Effective mass along ∇z from the ground state's density, in a monoclinic lattice with space group Pc

In the infinite continuum, H = −∇² + (∇²√ρ)/√ρ has ground state √ρ, where

ρ = 1 − 0.2 C₁ + 0.15 C₂ + 0.15 C₃ − 0.3 C₄
C₁ = cos x
C₂ = sin x
C₃ = cos x cos y
C₄ = sin y sin z

The coordinates are the phases of the reciprocal basis vectors, in which ∇² = ∂x² + 0.5∂x∂z + 1.25∂y² + 1.5∂z². For small k along ∇z the lowest band is φ|k|². Bound φ = m/m*, which is also a mean-field condensate's superfluid fraction at this density.

Bounds are rounded outwards (lower ones down, upper ones up). Percentages come from the printed numbers.

For periodic u, the state √ρ exp(iκ(z + u)) has energy κ²J, where J = ⟨ρ|∇(z + u)|²⟩ is a mean over the cell. The best u is exact to order κ², so φ = min J/1.5. Subdividing the cell proves 0.42 ≤ ρ ≤ 1.58, so φ ≥ 0.42. By Cauchy–Schwarz, any conserved current also gives a lower bound. A uniform one gives φ ≥ 1/⟨1/ρ⟩ ≥ 0.93. At fixed z, ρ averages to 1, so no u(z) improves on φ ≤ 1.

Any u has a residual r = ∇·ρ∇(z + u), and correcting it would lower J by exactly ⟨r (−∇·ρ∇)⁻¹ r⟩. Replacing ρ there by its extremes puts the minimum between J − R/0.42 and J − R/1.58, where R = ⟨r (−∇²)⁻¹ r⟩. These 18 waves are needed, with −∇²f = tf:

wave | t | mean square
f₁ = cos x | 1 | 1/2
f₂ = sin x | 1 | 1/2
f₃ = sin x cos y | 2.25 | 1/4
f₄ = sin y cos z | 2.75 | 1/4
f₅ = cos y | 1.25 | 1/2
f₆ = sin(x − z) sin y | 3.25 | 1/4
f₇ = cos(x − z) sin y | 3.25 | 1/4
f₈ = cos 2x | 4 | 1/2
f₉ = sin 2x | 4 | 1/2
f₁₀ = sin(x + z) sin y | 4.25 | 1/4
f₁₁ = cos(x + z) sin y | 4.25 | 1/4
f₁₂ = cos 2x cos y | 5.25 | 1/4
f₁₃ = sin 2x cos y | 5.25 | 1/4
f₁₄ = sin 2z | 6 | 1/2
f₁₅ = cos(x − z) sin 2y | 7 | 1/4
f₁₆ = cos(x + z) sin 2y | 8 | 1/4
f₁₇ = sin 2x cos 2y | 9 | 1/4
f₁₈ = cos 2y sin 2z | 11 | 1/4

∇z·∇C₁ = −0.25 f₂, ∇z·∇C₂ = 0.25 f₁, ∇z·∇C₃ = −0.25 f₃ and ∇z·∇C₄ = 1.5 f₄. So u = 0 has r = 0.0375 f₁ + 0.05 f₂ − 0.0375 f₃ − 0.45 f₄ and R = 0.0375²×(1/2)/1 + 0.05²×(1/2)/1 + 0.0375²×(1/4)/2.25 + 0.45²×(1/4)/2.75 ≈ 0.02052, giving 0.967 ≤ φ ≤ 0.992. Next vary u in f₁, f₂, f₃ and f₄.

−∇·(C₁∇f₁) = f₈
−∇·(C₂∇f₁) = f₉
−∇·(C₃∇f₁) = f₁₂
−∇·(C₄∇f₁) = −(3/8) f₆ + (5/8) f₁₀
−∇·(C₁∇f₂) = f₉
−∇·(C₂∇f₂) = −f₈
−∇·(C₃∇f₂) = f₁₃
−∇·(C₄∇f₂) = (3/8) f₇ − (5/8) f₁₁
−∇·(C₁∇f₃) = (13/8) f₁₃
−∇·(C₂∇f₃) = (5/8) f₅ − (13/8) f₁₂
−∇·(C₃∇f₃) = (1/2) f₉ + (9/8) f₁₇
−∇·(C₄∇f₃) = (13/16) f₁₅ − (15/16) f₁₆
−∇·(C₁∇f₄) = (5/4) f₇ + (3/2) f₁₁
−∇·(C₂∇f₄) = (5/4) f₆ + (3/2) f₁₀
−∇·(C₃∇f₄) = (15/16) f₁₅ + (17/16) f₁₆
−∇·(C₄∇f₄) = (3/4) f₁₄ − (11/8) f₁₈

With coefficients c₁, c₂, c₃ and c₄, J = 1.5 − 0.0375 c₁ − 0.05 c₂ + 0.01875 c₃ + 0.225 c₄ + 0.5 c₁² + 0.5 c₂² + 0.5625 c₃² + 0.6875 c₄². Near its minimum, u = 0.04 f₁ + 0.05 f₂ − 0.02 f₃ − 0.16 f₄ has J ≈ 1.479500 and
r = −0.0025 f₁ + 0.0075 f₃ − 0.01 f₄ + 0.001875 f₅ + 0.0255 f₆ − 0.034375 f₇ + 0.0155 f₈ + 0.0055 f₉ + 0.0435 f₁₀ − 0.057375 f₁₁ − 0.010875 f₁₂ − 0.014 f₁₃ − 0.036 f₁₄ + 0.017625 f₁₅ + 0.031125 f₁₆ + 0.003375 f₁₇ + 0.066 f₁₈.
Then R ≈ 0.000763 (its largest parts being 25% from f₁₁, 15% from f₁₀ and 14% from f₁₄), so 0.98512 ≤ φ ≤ 0.98602. The best u has the symmetry of ∇z·∇ρ, and all such waves up to a cutoff give:

symmetrized waves in u | J/1.5 ≤ | φ ≥ | φ ≤ | width/(1 − φ) | time
7 with t ≤ 2.75 | 0.98633 | 0.98510 | 0.98600 | 6.3% | 1 ms
18 with t ≤ 5.75 | 0.98598 | 0.98551 | 0.98586 | 2.5% | 1 ms
44 with t ≤ 9 | 0.98585 | 0.98565 | 0.98580 | 1.1% | 1 ms
99 with t ≤ 16 | 0.9857560 | 0.9857504 | 0.9857545 | 0.029% | 2 ms
222 with t ≤ 27 | 0.98575332 | 0.98575295 | 0.98575322 | 0.0019% | 12 ms

So 1.01445268 ≤ m*/m ≤ 1.01445297. Second order in ρ − 1 gives 1 − 0.02052/1.5, which is provably too high, by about 4.0% of 1 − φ. Along ∇x, φ lies in [0.9646, 0.9647], so that direction is heavier. Along ∇y, φ lies in [0.9860, 0.9861], so that direction is lighter.

Changing the modulation gives:

ρ | second order | certified φ
1 − 0.1 C₁ + 0.075 C₂ + 0.075 C₃ − 0.15 C₄ | 0.9966 | [0.9965, 0.9966]
1 + 0.15 C₂ + 0.15 C₃ − 0.3 C₄ | 0.9872 | [0.9868, 0.9869]
1 − 0.2 C₁ + 0.15 C₃ − 0.3 C₄ | 0.9868 | [0.9863, 0.9864]
1 − 0.2 C₁ + 0.15 C₂ − 0.3 C₄ | 0.9864 | [0.9859, 0.9860]
1 − 0.2 C₁ + 0.15 C₂ + 0.15 C₃ | 0.9986 | [0.9985, 0.9986]